Raising a lower bound with batches of operators: two C–H σ bonds of methylgermane with its C–H5 bond stretched to 1.65 Å

Methylgermane (CH₆Ge, SMILES C[GeH3]), with its C–H5 bond stretched from 1.09 to 1.65 Å. Bond lengths in Å: C–H4 1.09. We keep 4 electrons in 4 localized RHF/def2-SVP orbitals, and freeze the other 40. Filled in the mean field: 1 = σ(C–H4), 2 = σ(C–H5). Empty: 3 = σ*(C–H5), 4 = σ*(C–H4).

Let a_p and b_p remove an up and a down electron from orbital p, and E_pq = a_p†a_q + b_p†b_q. Then H = Σ h_pq E_pq + ½ Σ (pq|rs) (E_pq E_rs − δ_qr E_ps) is defined by these rounded integrals, with h_pq = h_qp and (pq|rs) = (qp|rs) = (rs|pq). Any others are set to zero. That can drop small repulsion integrals, apart from their mean field, which we add to h. With that and the rounding, this H is only a model of the active space. Energies are in millihartree.
h11 = −2068, h22 = −1654, h33 = −1374, h44 = −1185, h12 = −81, h13 = −42, h14 = −121, h23 = −192, h24 = −40, h34 = −39
(11|11) = 696, (11|22) = 350, (11|33) = 392, (11|44) = 633, (22|22) = 510, (22|33) = 508, (22|44) = 349, (33|33) = 548, (33|44) = 394, (44|44) = 632
(12|12) = 15, (13|13) = 22, (14|14) = 151, (23|23) = 156, (24|24) = 13, (34|34) = 20
(11|12) = 3, (11|23) = 112, (11|24) = 23, (11|34) = 8, (22|12) = 21, (22|13) = 23, (22|14) = 66, (22|23) = −15, (22|24) = 5, (22|34) = 8, (33|12) = 17, (33|13) = 19, (33|14) = 88, (33|23) = 5, (33|24) = 3, (33|34) = 3, (44|14) = −8, (44|23) = 115, (44|24) = 18, (44|34) = 3
(12|13) = 17, (12|14) = 10, (12|23) = 5, (12|24) = 10, (12|34) = 13, (13|14) = 7, (13|24) = 12, (13|34) = 18, (14|23) = 41, (14|24) = −7, (14|34) = −5, (23|24) = 4, (23|34) = −3, (24|34) = 15

E₀ is the lowest energy of this finite-basis H for N↑ = 2 up and N↓ = 2 down electrons. Write u_p = a_p†a_p and d_p = b_p†b_p for the occupations. ⟨H⟩ is linear in the moments, the expectation values of normal-ordered products, which make up the reduced density matrices (RDMs). As H is real, we can take the state to be real, so that a product and its adjoint have the same moment. We also average every state over exchanging up and down, so that ⟨d1⟩ = ⟨u1⟩ and so on. Minimizing ⟨H⟩ over all values of the moments that meet a chosen set of necessary conditions is a semidefinite program, and gives a lower bound (the variational 2-RDM method, or bootstrap).

The N-representability conditions that we impose are:
- Sum rules: ⟨(N↑ − 2)X⟩ = ⟨(N↓ − 2)X⟩ = 0, where X is 1, a_p†a_q or b_p†b_q.
- Box bounds: a product of occupations has a moment between 0 and 1, and any other moment is within ±0.5.
- ⟨A†A⟩ ≥ 0 for each single operator A that is a product of one or two creators or annihilators.
- The square O†O has ⟨O†O⟩ ≥ 0 for every real combination O of the operators in a chosen basis, so that their moment matrix ⟨A†B⟩ is positive semidefinite. It has a block for each way of changing N↑ and N↓, up to exchanging them: a†a (with b†b and 1), a†b, aa, ba, a†a†, a†b†, a and a†. Complete blocks give the P (pair), Q (hole pair) and G (particle–hole) conditions.

This H is small enough to diagonalize, so we do that first. To make a trial state, we take the main kets of the exact lowest state, and optimize and round their amplitudes. This trial state, which we don't normalize, gives an upper bound. In its kets, pq creates the singlet pair a_p†b_q† + a_q†b_p†, and pp creates a_p†b_p†.
ψ = 200|11 22⟩ − 40|11 33⟩ − 17|22 44⟩ + 4|33 44⟩ + 3|12 34⟩ + 2|11 23⟩ − 2|12 33⟩ − 2|14 23⟩ − 2|22 33⟩ − |11 34⟩ − |12 44⟩ − |22 34⟩
Its energy is U ≈ −4915.384, and its correlation energy, counted from its first ket, is 47. The orbitals hold 1.98, 1.92, 0.08 and 0.02 electrons. By the gap we mean U minus the lower bound, and by a gain or loss a rise or fall of the lower bound. We also solve with complete blocks beforehand, and use that bound and E₀ to judge our progress and decide when to stop.

We start from the 53 operators that come nearest to annihilating ψ, and add 11 by a quick search that, after each solve, takes the candidate with the highest estimated gain per operator. That gives this basis:
Block a†a: all but the constant, u1, a2†a1, u2, a3†a1, a3†a2, a4†a2, a4†a3, d1, b2†b1, d2, b2†b3 and b4†b2
Block a†b: all but a2†b1, a2†b3, a3†b1, a3†b2, a4†b1 and a4†b3
Block aa: all but a2a1 and a3a1
Block ba: all but b2a1, b3a1, b1a2, b2a2, b1a3 and b3a3
Block a†a†: all but a2†a4† and a3†a4†
Block a†b†: all but a2†b4†, a3†b4†, a4†b2† and a4†b3†
Block a: a3, a4
Block a†: a1†, a2†
The bound is then −4926.69.

For a large molecule, one solve for each operator is too slow, so here we add batches of up to 6. A candidate is an operator or small group that would give its block a negative eigenvalue at the minimizer, and its square is that of the lowest eigenvector. In each round we shortlist up to 80 candidates, by cheap estimates that use ψ. Choices are made before rounding, and ties or very near ties are broken arbitrarily. Gains, losses and computed bounds follow from the rounded gaps, so a very small gain or loss shows as zero. Moments, matrix entries, weights and other diagnostics are each rounded from unrounded values, so they can disagree in the last digits, or show as zero when small. Numbers are computed in floating point unless they are called proved. Proved bounds are rounded outwards, and the windows between them come from the printed numbers, as do percentages. By the minimizer we mean the optimal moments, taken near their analytic centre if they aren't unique.

If a square averages to −v at the minimizer, forcing it up to zero should raise the bound by about kv²/2, where k is its stiffness. A new operator often gains more than that, since it allows other squares too. One extra solve gives the stiffness of every square: 1/k = gᵀ(∇²Φ)⁻¹g, where g is the gradient of that average with respect to the independent moments, and Φ = −μ Σ log det is the interior-point solver's barrier, summed over the blocks and scalar inequalities, at the central path's point with μ = gap/200.

Candidates can overlap, if they push the minimizer the same way. With C_ij = g_iᵀ(∇²Φ)⁻¹g_j, the overlap of two is C_ij/√(C_ii C_jj), and a batch's joint estimate is the maximum of w·v − wᵀCw/2 over weights w ≥ 0. We fill batches in several ways: by violation per operator, by estimate per operator, by whatever adds most to the joint estimate per operator, and by estimate within each of the two most promising blocks, if that gives a full batch that is new. We then solve again for each batch and keep the best. The gains of single candidates and pairs are shown only for comparison, and the pairs are mostly those with the lowest and highest overlaps.

The dual solution is a certificate: it writes ⟨H⟩ as the bound plus nonnegative terms, such as weighted squares. A term's slack is its value in ψ, so the slacks add up to the gap and show where the bound, or ψ, falls short. In a tight certificate, an operator's square can therefore have a large weight only if the operator nearly annihilates ψ. A certificate's split into squares isn't unique, so squares that we quote in different places can come from different splits.

Round 1. The gap is 11.31.
The candidates in any of the batches:
add | lowest eigenvector of the enlarged matrix | eigenvalue −v | eigenvector's square in ψ | k | kv²/2 | gain
u1, u2 | 0.4 a2†a3 − 0.4 u2 + 0.4 u1 − 0.4 d3 + … | −0.0074 | 0.0025 | 74000 | 2.0 | 3.14
a3†a2 | 0.7 b1†b4 + 0.7 a1†a4 − 0.09 a1†a3 + 0.05 a3†a2 + … | −0.0019 | 0.0025 | 190000 | 0.34 | 0.58
d1, d2 | 0.5 a2†a3 − 0.4 d2 + 0.4 d1 − 0.4 d3 + … | −0.0088 | 0.0019 | 90000 | 3.5 | 3.69
b2†b1 | 0.5 b3†b4 + 0.4 a2†a4 + 0.4 a1†a4 + 0.4 b2†b1 + … | −0.0071 | 0.0086 | 13000 | 0.33 | 0.80
b2†b3 | 0.7 a2†a3 − 0.4 b1†b4 − 0.4 a1†a4 + 0.3 b2†b3 + … | −0.0042 | 0.0050 | 56000 | 0.49 | 0.90
b4†b2 | 0.7 a1†a3 + 0.4 a2†a4 + 0.4 a2†a3 + 0.09 b4†b2 + … | −0.0063 | 0.0093 | 37000 | 0.73 | 0.97
a2†b3, a3†b2, a4†b1 | 0.7 a2†b3 + 0.6 a1†b4 − 0.2 a3†b2 − 0.2 a2†b2 + … | −0.034 | 0.0073 | 2500 | 1.4 | 3.71
b2a1, b1a2 | 0.6 b4a3 + 0.6 b3a4 − 0.3 b4a4 + 0.1 b4a2 + … | −0.0093 | 0.0093 | 10000 | 0.43 | 0.67
b3a1 | 0.6 b4a1 + 0.4 b2a4 − 0.3 b4a3 − 0.3 b3a1 + … | −0.0014 | 0.0037 | 52000 | 0.05 | 0.13
b2a2, b3a3 | 0.8 b3a3 − 0.3 b3a2 − 0.3 b2a3 + 0.2 b4a4 + … | −0.024 | 0.0013 | 11000 | 3.2 | 4.19
b1a3 | 0.6 b1a4 + 0.4 b4a2 − 0.3 b3a4 − 0.3 b1a3 + … | −0.0014 | 0.0037 | 52000 | 0.05 | 0.13
a3†b4† | 0.8 a1†b2† + 0.3 a2†b2† + 0.3 a2†b1† + 0.1 a3†b4† + … | −0.0068 | 0.0074 | 33000 | 0.76 | 1.00
Some pairs of them:
one | other | overlap | gain from both
u1, u2 | a3†a2 | −0.25 | 4.02
u1, u2 | d1, d2 | 0.82 | 3.76
b2†b1 | a3†b4† | −0.21 | 1.84
b3a1 | b1a3 | 1.00 | 0.14
The batches:
filled by | candidates | sum of estimates | joint estimate | gain
most violated | b2a2, b3a3; a2†b3, a3†b2, a4†b1; b2†b1 | 4.93 | 4.7 | 5.95
highest estimates | d1, d2; b2a2, b3a3; u1, u2 | 8.7 | 4.1 | 4.70
best joint estimate | d1, d2; a3†a2; a3†b4†; b2a2, b3a3 | 7.80 | 6.0 | 5.70
block a†a only | d1, d2; u1, u2; b4†b2; b2†b3 | 6.72 | 4.5 | 5.64
block ba only | b2a2, b3a3; b2a1, b1a2; b3a1; b1a3 | 3.73 | 4.1 | 5.78
We keep b2†b1, a2†b3, a3†b2, a4†b1, b2a2 and b3a3. Since b2†b1 puts an electron into the nearly full σ(C–H5), it nearly annihilates ψ, and its square averages to only 0.039 there. The new certificate has b2†b1 in the square of a1†a2 − 0.99 b3†b4 − 0.96 a3†a4 − 0.72 b2†b1 + …, with weight 34, and its cross terms with b2†b1 supply 47 of the coefficient 52 of ⟨a1†b3†b4a2⟩ in ⟨H⟩.

Round 2. The gap is 5.36.
Terms with most slack, taking at most one from each block: the square of a1†a4 + 0.76 b1†b4 + 0.36 u3 − 0.32 a1†a2 + … with weight 258 has 1.5; the square of a1†b3 + 0.85 a2†b3 − 0.8 a1†b4 − 0.37 a4†b4 + … with weight 68 has 0.35.
The off-diagonal moments that lower the minimizer's energy most, relative to ψ, are ⟨a1†b2†b3a4⟩ = −0.045 (−0.024 in ψ; coefficient 164 in ⟨H⟩, counting every term with this moment), ⟨a1†a2†a4a3⟩ = 0.032 (0.010 in ψ; coefficient −116 in ⟨H⟩) and ⟨a1†b1†b4a4⟩ = −0.092 (−0.085 in ψ; coefficient 302 in ⟨H⟩).
The candidates in any of the batches:
add | eigenvector | −v | in ψ | k | kv²/2 | gain
a2†a1 | 0.6 a3†a4 + 0.6 b3†b4 + 0.3 a2†a1 + 0.3 b2†b1 + … | −0.0046 | 0.0067 | 110000 | 1.2 | 0.66
a3†a1 | 0.6 a2†a4 − 0.5 b2†b4 − 0.4 a2†a3 − 0.04 a3†a1 + … | −0.00077 | 0.0031 | 87000 | 0.03 | 0.09
a3†a2 | 0.7 a1†a4 + 0.7 b1†b4 − 0.1 b1†b3 + 0.06 a3†a2 + … | −0.0027 | 0.0024 | 230000 | 0.84 | 0.95
a4†a3 | 0.6 a1†a2 + 0.6 b1†b2 + 0.3 a4†a3 + 0.3 b4†b3 + … | −0.0045 | 0.0067 | 98000 | 1.0 | 0.64
b2†b3 | 0.7 a1†a4 + 0.6 b1†b4 − 0.3 b2†b3 − 0.2 b1†b3 + … | −0.0024 | 0.0023 | 140000 | 0.40 | 0.79
b4†b2 | 0.6 a2†a3 + 0.6 a1†a3 − 0.5 a1†a4 + 0.05 b4†b2 + … | −0.0016 | 0.0023 | 150000 | 0.19 | 0.41
a3a1 | 0.8 a3a2 + 0.4 a4a1 − 0.4 a4a2 − 0.2 a3a1 + … | −0.0017 | 0.0014 | 180000 | 0.26 | 0.48
b2a1, b1a2 | 0.6 b4a4 − 0.5 b4a3 − 0.5 b3a4 + 0.3 b3a3 + … | −0.0039 | 0.0026 | 48000 | 0.37 | 0.49
a2†a4† | 0.8 a1†a4† + 0.4 a2†a3† + 0.4 a1†a3† + 0.2 a2†a4† + … | −0.0017 | 0.0014 | 180000 | 0.26 | 0.48
a2†b4† | 0.6 a2†b3† + 0.5 a1†b4† + 0.4 a1†b3† + 0.3 a2†b4† + … | −0.0021 | 0.0026 | 69000 | 0.15 | 0.38
a4†b2† | 0.6 a3†b2† + 0.5 a4†b1† + 0.4 a3†b1† + 0.3 a4†b2† + … | −0.0021 | 0.0026 | 69000 | 0.15 | 0.38
Some pairs of them:
one | other | overlap | gain from both
a3†a1 | a2†a4† | −0.33 | 0.69
b2†b3 | b4†b2 | 0.12 | 1.01
a3a1 | a2†a4† | 1.00 | 0.48
a2†b4† | a4†b2† | 1.00 | 0.45
The batches:
filled by | candidates | sum of estimates | joint estimate | gain
most violated | a2†a1; a4†a3; a3†a2; b2†b3; a2†b4†; a4†b2† | 3.74 | 2.0 | 2.11
highest estimates | a2†a1; a4†a3; a3†a2; b2†b3; a3a1; a2†a4† | 3.96 | 2.4 | 2.33
best joint estimate | a2†a1; a3a1; a3†a2; a2†b4†; b2a1, b1a2 | 2.82 | 2.5 | 2.55
block a†a only | a2†a1; a4†a3; a3†a2; b2†b3; b4†b2; a3†a1 | 3.66 | 1.8 | 1.81
We keep a2†a1, a3†a2, a3a1, b2a1, b1a2 and a2†b4†.

Round 3. The gap is 2.814.
Slack in each block or other part of the certificate, leaving out any that rounds to zero: a†a 1.26, a†b 0.16, aa 0.25, ba 0.49, a†a† 0.10, a†b† 0.55.
Terms with most slack: the square of a3†a4 + 0.95 b3†b4 − 0.91 d3 + 0.87 u3 + … with weight 48 has 0.9; the square of a2†b3† + 0.78 a1†b4† − 0.64 a2†b2† + 0.59 a3†b2† + … with weight 229 has 0.39.
Off the diagonal, the energy is lowered most by ⟨a1†b1†b4a4⟩ = −0.091 (−0.085 in ψ; coefficient 302 in ⟨H⟩), ⟨a1†b2†b3a4⟩ = −0.035 (−0.024 in ψ; coefficient 164 in ⟨H⟩), ⟨a1†b2†b4a3⟩ = −0.029 (−0.015 in ψ; coefficient 48 in ⟨H⟩) and ⟨d3a1†a4⟩ = −0.0020 (−0.0002 in ψ; coefficient 352 in ⟨H⟩).
The candidates in any of the batches:
add | eigenvector | −v | in ψ | k | kv²/2 | gain
u1, d2 | 0.5 d2 − 0.5 u1 − 0.3 a3†a4 + 0.3 d3 + … | −0.0016 | 0.0010 | 290000 | 0.37 | 0.767
u2, d1 | 0.5 u2 − 0.5 d1 − 0.3 d4 + 0.3 d3 + … | −0.0016 | 0.0010 | 330000 | 0.42 | 0.766
a4†a3 | 0.5 a1†a2 + 0.5 b1†b2 − 0.4 a3†a4 + 0.2 a4†a3 + … | −0.0014 | 0.0053 | 340000 | 0.33 | 0.159
b2†b3 | 0.7 a2†a3 + 0.7 b2†b3 + 0.1 b2†b4 + 0.1 b3†b2 + … | −0.00041 | 0.00064 | 140000 | 0.012 | 0.017
a3†b1 | 0.8 a1†b4 + 0.4 a2†b4 + 0.3 a1†b3 − 0.03 a3†b1 + … | −0.00030 | 0.00041 | 300000 | 0.014 | 0.026
a4†b3 | 0.6 a2†b2 + 0.5 a2†b3 + 0.4 a1†b3 − 0.04 a4†b3 + … | −0.000058 | 0.00051 | 120000 | <0.001 | 0.001
b3a1 | 0.6 b3a2 + 0.5 b4a1 − 0.4 b3a4 − 0.1 b3a1 + … | −0.00045 | 0.00094 | 480000 | 0.049 | 0.097
Some pairs of them:
one | other | overlap | gain from both
u1, d2 | u2, d1 | 0.97 | 0.797
u1, d2 | b3a1 | 0.42 | 0.804
u2, d1 | a4†a3 | 0.22 | 1.036
a4†a3 | a4†b3 | −0.24 | 0.163
The batches:
filled by | candidates | sum of estimates | joint estimate | gain
most violated | a4†a3; u2, d1; u1, d2; b3a1 | 1.169 | 0.61 | 1.093
highest estimates | a4†a3; u2, d1; u1, d2; b3a1 | 1.169 | 0.61 | 1.093
best joint estimate | a4†a3; u2, d1; a4†b3; b2†b3; a3†b1 | 0.776 | 0.69 | 1.221
block a†a only | a4†a3; u2, d1; u1, d2; b2†b3 | 1.132 | 0.64 | 1.229
We keep u1, u2, a4†a3, d1, d2 and b2†b3. To see why u1 and d1 go together, note that u1|11 22⟩ = d1|11 22⟩. So this ket of ψ is annihilated by u1 − d1. Its square averages to 0.002 in ψ, against 1.0 for u1 alone. The new certificate has u1 in the square of d1 − 0.84 u1 − 0.79 d3 − 0.7 a1†a4 + …, with weight 40.

With 18 operators added, the bound is −4916.969 and the gap is 1.585. We stop here, because little is left to gain in this way.

To judge what completing one block would gain, we can add up kv²/2 over the negative eigenvectors that it would have at the last minimizer:
block | lowest eigenvalue | Σ kv²/2 | gain
a†a | −0.00038 | 0.017 | 0.071
a†b | −0.00022 | 0.004 | 0.016
aa | −0.000085 | 0.008 | 0.022
ba | −0.00011 | 0.008 | 0.024
a†a† | −0.000085 | 0.008 | 0.022
a†b† | −0.00057 | 0.011 | 0.018
Completing every block, which gives all of P, Q and G, would leave a gap of 1.469. Adding the T1 and T2 conditions as well, ⟨O†O + OO†⟩ ≥ 0 for every cubic O, would leave 0.196.

Call an orbital full if it holds over 1.5 electrons in ψ, empty if under 0.5, and otherwise half-full. This is what the bound loses when a whole class of operators is taken out of the basis, leaving aside the constant and any linear operators:
takes electrons from | puts them into | operators | loss
full | full | 11 | 2.67
empty | full | 12 | 77.0
full | empty | 8 | 74.2
empty | empty | 11 | 38.8
empty, full | – | 10 | 0.330
empty, empty | – | 5 | 1.259
full, full | – | 4 | 1.259
– | full, full | 5 | 1.139
– | empty, full | 10 | 0.264
– | empty, empty | 2 | 1.134

The sum-of-squares certificate for the conditions that we chose, rounded to rational numbers and verified in exact arithmetic, proves E₀ ≥ −4916.969. These are some of its main squares:
weight | operator | slack
765 | a1†a4 + 0.38 b1†b4 + 0.13 d3 + 0.13 a1†a3 + … | 0.26
451 | a1†b4 + 0.34 a4†b4 + 0.32 a1†b1 + 0.14 a1†b3 + … | 0.12
323 | d1 + 0.92 d4 − 0.91 u2 − 0.81 u3 + … | 0.32
214 | b3a3 + 0.21 b4a4 + 0.2 b2a2 + 0.09 b4a1 + … | 0.07
174 | b2†b3 + 0.74 b1†b4 + 0.59 a2†a3 + 0.22 a3†a2 + … | 0.17
107 | a2†a3 + 0.33 b1†b4 + 0.2 b3†b2 + 0.2 a2†a4 + … | 0.05
Since a1†a4 takes an electron from the nearly empty σ*(C–H4), it nearly annihilates ψ, and its square averages to only 0.0080 there.
Note that u2|11 22⟩ = d1|11 22⟩. So this ket of ψ is annihilated by u2 − d1. Its square averages to 0.045 in ψ, against 1.0 for u2 alone.
Note that b3a3|11 33⟩ = b2a2|11 22⟩. These kets have amplitudes −40 and 200 in ψ, so they cancel in b3a3 + 0.2 b2a2. Its square averages to 0.00030 in ψ, against 0.039 for b3a3 alone.

With the trial state, we have proved −4916.969 ≤ E₀ ≤ −4915.383, a window of 1.586, or 3.4% of ψ's correlation energy. Our earlier diagonalization gave E₀ ≈ −4915.579, so the lower bound is off by 1.390 and the upper by 0.196.